A moment hierarchy for spins 5/2 on a hexagonal prism

All 12 sites have spin s = 5/2. H = Σ J Sᵢ·Sⱼ over 18 bonds:
J = 2 on 1–2, 1–6, 2–3, 3–4, 4–5, 5–6, 7–8, 7–12, 8–9, 9–10, 10–11, 11–12
J = 1 on 1–7, 2–8, 3–9, 4–10, 5–11, 6–12
It has 2.2×10⁹ states and 24 site symmetries. Enclose its ground-state energy E₀.

Bounds, including those in the coupled state's steps, are rounded outwards (lower ones down, upper ones up). Gaps and percentages come from the printed bounds.

Luttinger–Tisza. The matrix J has det(x − J) = (x + 5)(x + 3)³(x + 1)²(x − 1)²(x − 3)³(x − 5). Its lowest eigenvalue is −5, so J + μ ⪰ 0 for μ = 5. Then H + ½Σ μSᵢ² is a sum of squares, and E₀ ≥ −½Σ μ s(s+1) = −½(12×5×8.75) ≥ −262.50. With s² instead, unentangled states have ⟨H⟩ ≥ −187.50.

Or split H into solvable pieces and their symmetry images, and add up the minima. S(A) sums the spins on the sites A:
  0.5 S₁·S(2,6,7) ≥ −0.5×(5/2)×(15/2 + 1) = −10.625 [12 images]
  0.5 S₁·S(2,6) ≥ −0.5×(5/2)×(5 + 1) = −7.5 [12 images]
Pairs in several pieces get their full J: 4×0.5 = 2 on 1–2; 2×0.5 = 1 on 1–7 (and pairs equivalent by symmetry). So E₀ ≥ −12×10.625 − 12×7.5 = −217.5. Luttinger–Tisza's optimum would make 0.5 S₁·S(2,6,7) ≈ −13.1, below its minimum.

From above, couple spins of sizes a and b to c (a ⊗ b → c), step by step. In a coupled state Sᵢ acts as gᵢS(A) (projection theorem), with g = 1 at first. Joining A to B adds the energy K times the product S(A)·S(B), where K = Σ J gᵢgⱼ over the bonds between them:
  Align S(2,7,9) to 15/2: g = 1/3.
  Align S(3,5,10) to 15/2: g = 1/3.
  S(3,5,10) with S₄, 15/2 ⊗ 5/2 → 5: product (30 − 63.75 − 8.75)/2 = −21.25, K = 2×2×(1/3) + 1×(1/3) = 5/3, energy −425/12; g scales by (63.75 − 21.25)/30 = 17/12 and −5/12.
  S(2,7,9) with S₈, 15/2 ⊗ 5/2 → 5: product (30 − 63.75 − 8.75)/2 = −21.25, K = 1×(1/3) + 2×2×(1/3) = 5/3, energy −425/12; g scales by (63.75 − 21.25)/30 = 17/12 and −5/12.
  S(2,7,8,9) with S₆, 5 ⊗ 5/2 → 15/2: product (63.75 − 30 − 8.75)/2 = 12.5, K = 0, energy 0; g scales by (30 + 12.5)/63.75 = 2/3 and 1/3.
  S(3,4,5,10) with S₁₂, 5 ⊗ 5/2 → 15/2: product (63.75 − 30 − 8.75)/2 = 12.5, K = 0, energy 0; g scales by (30 + 12.5)/63.75 = 2/3 and 1/3.
  S₁ with S(2,6,7,8,9), 5/2 ⊗ 15/2 → 5: product (30 − 8.75 − 63.75)/2 = −21.25, K = 2×(17/54) + 2×(1/3) + 1×(17/54) = 29/18, energy −2465/72; g scales by (8.75 − 21.25)/30 = −5/12 and 17/12.
  S(3,4,5,10,12) with S₁₁, 15/2 ⊗ 5/2 → 5: product (30 − 63.75 − 8.75)/2 = −21.25, K = 1×(17/54) + 2×(17/54) + 2×(1/3) = 29/18, energy −2465/72; g scales by (63.75 − 21.25)/30 = 17/12 and −5/12.
  S(1,2,6,7,8,9) with S(3,4,5,10,11,12), 5 ⊗ 5 → 0: product (0 − 30 − 30)/2 = −30, K = 2×2×(289/648)×(289/648) + 2×2×(289/648)×(17/36) + 1×(17/36)×(17/36) + 1×(289/648)×(289/648) > 2.05993, energy < −61.797.
So E₀ ≤ −2×425/12 − 2×2465/72 − 61.797 < −201.10, with S = 0.

Matrix-product states of spin 0 keeping 10, 30, 100 and 300 multiplets (8 s) certify E₀ ≤ −206.34, −208.27, −208.416 and −208.418. From below, minimize ⟨H⟩ over moments that obey ⟨O†O⟩ ≥ 0 for O in a growing span of operators, and two commutator conditions that any ground state meets. Quadratics are Sᵢ·Sⱼ, Sᵢ×Sⱼ and the symmetric traceless tensors SᵢᵃSⱼᵇ (also with i = j). Gaps are relative to the best trial energy, −208.418:
  the identity and the 12 spins, which is Luttinger–Tisza with the best μ (7 moments, <0.1 s): E₀ ≥ −262.50, gap 26%
  + quadratics on the 18 bonds (54 moments, <0.1 s): E₀ ≥ −209.60, gap 0.57%
  + quadratics on 42 pairs within distance 2 (121 moments, <0.1 s): E₀ ≥ −209.09, gap 0.32%
  + quadratics on all 66 pairs (135 moments, 0.1 s): E₀ ≥ −208.78, gap 0.17%
  + ⟨[H, Sᵢ·Sⱼ×Sₖ]⟩ = 0 (135 moments, <0.1 s): no gain at this precision
  + ⟨[O†, [H, O]]⟩ ≥ 0 (135 moments, 0.3 s): E₀ ≥ −208.68, gap 0.13%
  + Sᵢ(Sⱼ·Sₖ) and Sᵢ·Sⱼ×Sₖ on connected sites (567 moments, 0.8 s): E₀ ≥ −208.445, gap 0.013%
So −17.3705 ≤ E₀/12 ≤ −17.3681. Entanglement gains at least −187.5 + 208.418 = 20.918, and the enclosure's width, 0.027, is 0.13% of that.

The quadratics gain 53.72 in reaching −208.78. That bound falls to −212.58 (7% of the gain lost) without Sᵢ·Sⱼ, falls to −244.82 (67% of the gain lost) without Sᵢ×Sⱼ and barely changes without the tensors.

Uncertified mean ⟨Sᵢ·Sⱼ⟩ in the last relaxation (trial state in brackets):
  distance 1: −7.08 (−7.07) on 12 pairs like 1–2, −6.44 (−6.44) on 6 pairs like 1–7
  distance 2: 5.92 (5.92) on 12 pairs like 1–3, 5.90 (5.90) on 12 pairs like 1–8
  distance 3: −5.86 (−5.86) on 6 pairs like 1–4, −5.79 (−5.79) on 12 pairs like 1–9
  distance 4: 5.63 (5.64) on 6 pairs like 1–10
The pieces' gap of 4.4% arises as the trial state's unrounded correlations give 0.5 S₁·S(2,6,7) ≈ −10.29 against −10.625 and 0.5 S₁·S(2,6) ≈ −7.07 against −7.5.

With ⟨H⟩ at most the trial energy, quadratics and commutators certify that in any ground state ⟨Sᵢ·Sⱼ⟩, averaged over the 6 pairs like 1–7, is in [−6.5, −6.33], below the unentangled limit −6.25. Likewise S(S+1) ≤ 0.7, so the total spin is 0. As no loop is frustrated, Lieb–Mattis agrees.